Certifying the spin gap of an acyclic C₁₂H₁₄ hydrocarbon in the Pariser–Parr–Pople model

The molecule is C₁₂H₁₄, with the SMILES C=CC(C=C)=CC=C(C=C)C=C. Its 12 carbons, numbered in that order, have one π orbital each, and the 11 bonds are 1–2–3–4–5, 6–7–8–9–10, 11–12, 3–6 and 8–11. The Hamiltonian is H = −Σ tᵢⱼhᵢⱼ + U Σ nᵢ↑nᵢ↓ + Σ Vᵢⱼ(nᵢ − 1)(nⱼ − 1), where hᵢⱼ = Σσ (c†ᵢσ cⱼσ + h.c.) hops along a bond. The hopping tᵢⱼ is 2.2 eV on 2–3, 3–4, 6–7, 8–9 and 8–11, and 2.6 eV on the other bonds, with U = 11.26 eV. The geometry is idealized as flat, with bonds of 1.4 Å and 120° angles; 1–2–3–4, 6–3–4–5, 2–3–6–7, 3–6–7–8, 6–7–8–9, 11–8–9–10 and 7–8–11–12 are trans. The last sum has each pair of atoms once. At r Å apart, Vᵢⱼ is Ohno's form U/√(1 + (Ur/14.4)²) rounded to 0.01 eV, which at the shortest distances gives 7.59 eV at 1.40 Å, 5.25 eV at 2.425 Å and 4.68 eV at 2.80 Å.

For 12 π electrons in this finite lattice model, E(S) is the lowest energy with total spin S. Which spin lies lowest, and by how much?

Bounds are rounded outwards (lower ones down, upper ones up). Gaps and percentages come from the rounded numbers.

The Hückel levels are ±5.024, ±4.402, ±2.600 (twice), ±2.428 and ±0.851 eV, so 12 free electrons close a shell below a gap of 1.702 eV. Atom by atom, the frontier orbitals are (0.35, 0.11, −0.37, 0.11, 0.35, −0.31, 0.31, 0.37, −0.11, −0.35, −0.11, −0.35) at −0.851 eV and (0.35, −0.11, −0.37, −0.11, 0.35, 0.31, 0.31, −0.37, −0.11, 0.35, −0.11, 0.35) at 0.851 eV. Atoms 1, 3, 5, 7, 9 and 11 form one sublattice, against six in the other, so Ovchinnikov's rule suggests S = 0. The table has the first four of the seven possible spins.

S | multiplets | free electrons | E(S) ≤ (Lanczos vector)
0 | 226,512 | −35.81 | −25.624
1 | 382,239 | −34.11 | −24.040
2 | 196,625 | −29.25 | −20.447
3 | 44,044 | −24.05 | −16.744

The trial states suggest Δ = E(1) − E(0) ≈ 1.584 eV, but a positive lower bound on Δ needs a lower bound on E(1) above −25.624 eV. We minimize ⟨H⟩ over moments for which ⟨A†B⟩ is a positive semidefinite matrix, and verify the dual solution in interval arithmetic. The sector enters as ⟨A†Z⟩ = 0 for Z = Σnᵢ − 12 and the total Sᶻ − S and S⁺, which annihilate a multiplet's top state. Moments are averaged over particle–hole conjugation and the symmetry (1↔10, 2↔9, 3↔8, 4↔11, 5↔12, 6↔7). Rung 0 draws A and B from 1, cᵢσ, nᵢ, nᵢ↑nᵢ↓, cᵢ↑cᵢ↓ and the spins Sᵢ, and each later rung adds a family, all together with adjoints, spin-rotated images and i ↔ j.

rung | added | moments | seconds | E(0) ≥ | E(1) ≥ | Δ ≥ | Δ ≤
0 | – | 171 and 294 | 0.2 | −35.811 | −34.109 | −8.485 | 11.771
1 | nᵢ↓cᵢ↑ on the 12 atoms | 222 and 396 | 0.2 | −29.823 | −28.544 | −2.920 | 5.783
2 | c†ᵢσ cⱼσ′ and cᵢσ cⱼσ′ on the 11 bonds | 439 and 911 | 1.7 | −26.454 | −24.959 | 0.665 | 2.414
3 | Sᶻᵢcⱼ↑ + S⁻ᵢcⱼ↓ on the 11 bonds | 597 and 1222 | 3.2 | −26.262 | −24.766 | 0.858 | 2.222
4 | nᵢcⱼ↑ on the 11 bonds | 841 and 1711 | 7.9 | −26.043 | −24.542 | 1.082 | 2.003
5 | c†ⱼ↓cᵢ↑cᵢ↓ on the 11 bonds | 1171 and 2372 | 14 | −25.953 | −24.459 | 1.165 | 1.913
6 | Sᶻᵢcₖ↑ + S⁻ᵢcₖ↓ on the 12 pairs i, k two bonds apart | 1621 and 3325 | 36 | −25.886 | −24.404 | 1.220 | 1.846

Rung 2 is the first to prove Δ > 0, and the last bracket is 40% as wide as the expected gap. For the other spins, rung 2 without the condition on S⁺ gives E(S) ≥ −21.588 eV for all S ≥ 2. So the ground state is a singlet, as the sublattice count suggested, and these bounds put every other spin at least 1.220 eV higher. The differences of each rung's two lower bounds, 1.279, 1.495, 1.496, 1.501, 1.494 and 1.482 eV from rung 1 on, are only estimates. At rung 4, a rotation-invariant mixture with only ⟨S²⟩ ≥ 2 has 841 moments and gives E(1) ≥ −25.795 eV, a loss of 1.253 eV. Keeping Sᶻ = 1 but dropping the condition on S⁺ gives −24.542 eV, with no loss at these digits.

Some uncertified moments at rung 6, beside the symmetry-averaged trial states', are:

moment | S = 0, optimum | S = 0, trial | S = 1, optimum | S = 1, trial
⟨Sᶻ₁⟩ | 0.000 | 0.000 | 0.143 | 0.148
⟨Sᶻ₂⟩ | 0.000 | 0.000 | −0.022 | −0.038
⟨Sᶻ₃⟩ | 0.000 | 0.000 | 0.165 | 0.193
⟨Sᶻ₄⟩ | 0.000 | 0.000 | −0.022 | −0.038
⟨Sᶻ₅⟩ | 0.000 | 0.000 | 0.142 | 0.148
⟨Sᶻ₆⟩ | 0.000 | 0.000 | 0.094 | 0.085
⟨h₁₂⟩ | 1.739 | 1.773 | 1.580 | 1.611
⟨h₂₃⟩ | 0.707 | 0.651 | 0.882 | 0.864
⟨h₃₄⟩ | 0.694 | 0.636 | 0.876 | 0.863
⟨h₃₆⟩ | 1.483 | 1.546 | 0.968 | 0.888
⟨h₄₅⟩ | 1.740 | 1.775 | 1.581 | 1.611
⟨h₆₇⟩ | 0.867 | 0.769 | 1.293 | 1.371
electrons per orbital at −2.428 | 1.921 | 1.909 | 1.872 | 1.891
electrons per orbital at −0.851 | 1.800 | 1.837 | 1.117 | 1.087
electrons per orbital at 0.851 | 0.200 | 0.163 | 0.883 | 0.913
electrons per orbital at 2.428 | 0.079 | 0.091 | 0.128 | 0.109